Anticommutation bounds for the Kitaev–Heisenberg model on a 10-site fragment of the triangular lattice

With Pauli matrices X, Y, Z on 10 sites, H is the sum of
−XᵢXⱼ + YᵢYⱼ + ZᵢZⱼ on i–j = 1–3, 4–5, 6–7
XᵢXⱼ − YᵢYⱼ + ZᵢZⱼ on i–j = 3–4, 5–6, 7–8, 9–10
XᵢXⱼ + YᵢYⱼ − ZᵢZⱼ on i–j = 1–2, 4–6, 5–7, 8–10
Bound its lowest eigenvalue E₀.

Bounds, including those on the stars' eigenvalues, are rounded outwards (lower ones down, upper ones up). Percentages come from the printed bounds.

The 33 terms alone give E₀ ≥ −33×1 = −33. If strings P anticommute in pairs, (Σ cP)² = Σ c². Split H into such groups, and add up their minima:
  −X₁X₃ − Z₁Z₂ ≥ −√2
  Y₁Y₃ + X₁X₂ ≥ −√2
  Z₁Z₃ + Y₁Y₂ ≥ −√2
  −X₄X₅ − Y₃Y₄ − Z₄Z₆ ≥ −√3
  Y₄Y₅ + Z₃Z₄ + X₄X₆ ≥ −√3
  Z₄Z₅ − Y₅Y₆ + X₅X₇ ≥ −√3
  −X₆X₇ + Z₅Z₆ + Y₄Y₆ ≥ −√3
  Y₆Y₇ + X₅X₆ − Z₅Z₇ ≥ −√3
  Z₆Z₇ + X₇X₈ + Y₅Y₇ ≥ −√3
  X₃X₄ ≥ −1
  −Y₇Y₈ ≥ −1
  Z₇Z₈ + X₈X₁₀ ≥ −√2
  X₉X₁₀ − Z₈Z₁₀ ≥ −√2
  −Y₉Y₁₀ ≥ −1
  Z₉Z₁₀ + Y₈Y₁₀ ≥ −√2
So E₀ ≥ −6×√2 − 6×√3 − 3×1 ≥ −21.878.

Halving some terms between two groups does better:
  −X₁X₃ − Z₁Z₂ ≥ −√2
  Y₁Y₃ + X₁X₂ ≥ −√2
  Z₁Z₃ + Y₁Y₂ ≥ −√2
  −X₄X₅ + Z₃Z₄ + Y₄Y₆ ≥ −√3
  Y₄Y₅ + X₃X₄ − Z₄Z₆ ≥ −√3
  Z₄Z₅ − Y₃Y₄ + X₄X₆ ≥ −√3
  −0.5X₆X₇ + Z₅Z₆ + 0.5Y₅Y₇ ≥ −√1.5
  −0.5X₆X₇ + Z₇Z₈ + 0.5Y₅Y₇ ≥ −√1.5
  0.5Y₆Y₇ + X₅X₆ − 0.5Z₅Z₇ ≥ −√1.5
  0.5Y₆Y₇ + X₇X₈ − 0.5Z₅Z₇ ≥ −√1.5
  0.5Z₆Z₇ − Y₅Y₆ + 0.5X₅X₇ ≥ −√1.5
  0.5Z₆Z₇ − Y₇Y₈ + 0.5X₅X₇ ≥ −√1.5
  X₉X₁₀ − Z₈Z₁₀ ≥ −√2
  −Y₉Y₁₀ + X₈X₁₀ ≥ −√2
  Z₉Z₁₀ + Y₈Y₁₀ ≥ −√2
So E₀ ≥ −6×√2 − 3×√3 − 6×√1.5 ≥ −21.030.

Or split H into stars, each with half of each of one site's bonds. Their lowest eigenvalues are at least −1.001 for {1,3,8,10}, −0.501 for {2,9} and −1.501 for {4,5,6,7}, so E₀ ≥ −11.01.

From above, take a stabilizer state with X₁X₃ = X₄X₅ = X₆X₇ = +1 and X₃X₄ = X₅X₆ = X₇X₈ = X₉X₁₀ = X₁X₂ = X₈X₁₀ = −1. Then X₄X₆ = X₄X₅·X₅X₆ = −1 and X₅X₇ = X₆X₇·X₅X₆ = −1. The other 22 terms average 0, as each anticommutes with one of these (Y₁Y₃ with X₃X₄, Z₁Z₃ with X₃X₄, Y₄Y₅ with X₃X₄, Z₄Z₅ with X₃X₄, Y₆Y₇ with X₅X₆, Z₆Z₇ with X₅X₆, Y₃Y₄ with X₁X₃, Z₃Z₄ with X₁X₃, …). So E₀ ≤ −11×1 = −11.

Diagonalization certifies −11.00001 ≤ E₀ ≤ −10.99999. Relative to that upper bound, the groups are 91% off, the stars 0.091% and the stabilizer state <0.001%. A moment bound minimizes ⟨H⟩ requiring only ⟨O†O⟩ ≥ 0, for O in the span of 1 and:
  the 30 single Paulis (135 moments after symmetry): no gain over −33
  the 33 terms, knowing only which anticommute (Lovász): E₀ ≥ −20.853, 90% off
  the terms, with their true products (408 moments): E₀ ≥ −11.00001, <0.001% off
  + all strings on a site or bond (933 moments, 0.2 s): E₀ ≥ −11.00001, <0.001% off
  + products of touching terms (2640 moments, 4 s): E₀ ≥ −11.00001, <0.001% off

Uncertified means of each type of term:
term | Lovász | last relaxation | a ground state
XX on 1–3, 4–5, 6–7 | 0.559 | 0.333 | 0.236
YY on 1–3, 4–5, 6–7 | −0.559 | −0.333 | −0.622
ZZ on 1–3, 4–5, 6–7 | −0.559 | −0.333 | −0.143
XX on 3–4, 5–6, 7–8, … | −0.719 | −0.333 | −0.236
YY on 3–4, 5–6, 7–8, … | 0.719 | 0.333 | 0.622
ZZ on 3–4, 5–6, 7–8, … | −0.719 | −0.333 | −0.143
XX on 1–2, 4–6, 5–7, … | −0.599 | −0.333 | −0.236
YY on 1–2, 4–6, 5–7, … | −0.599 | −0.333 | −0.622
ZZ on 1–2, 4–6, 5–7, … | 0.599 | 0.333 | 0.143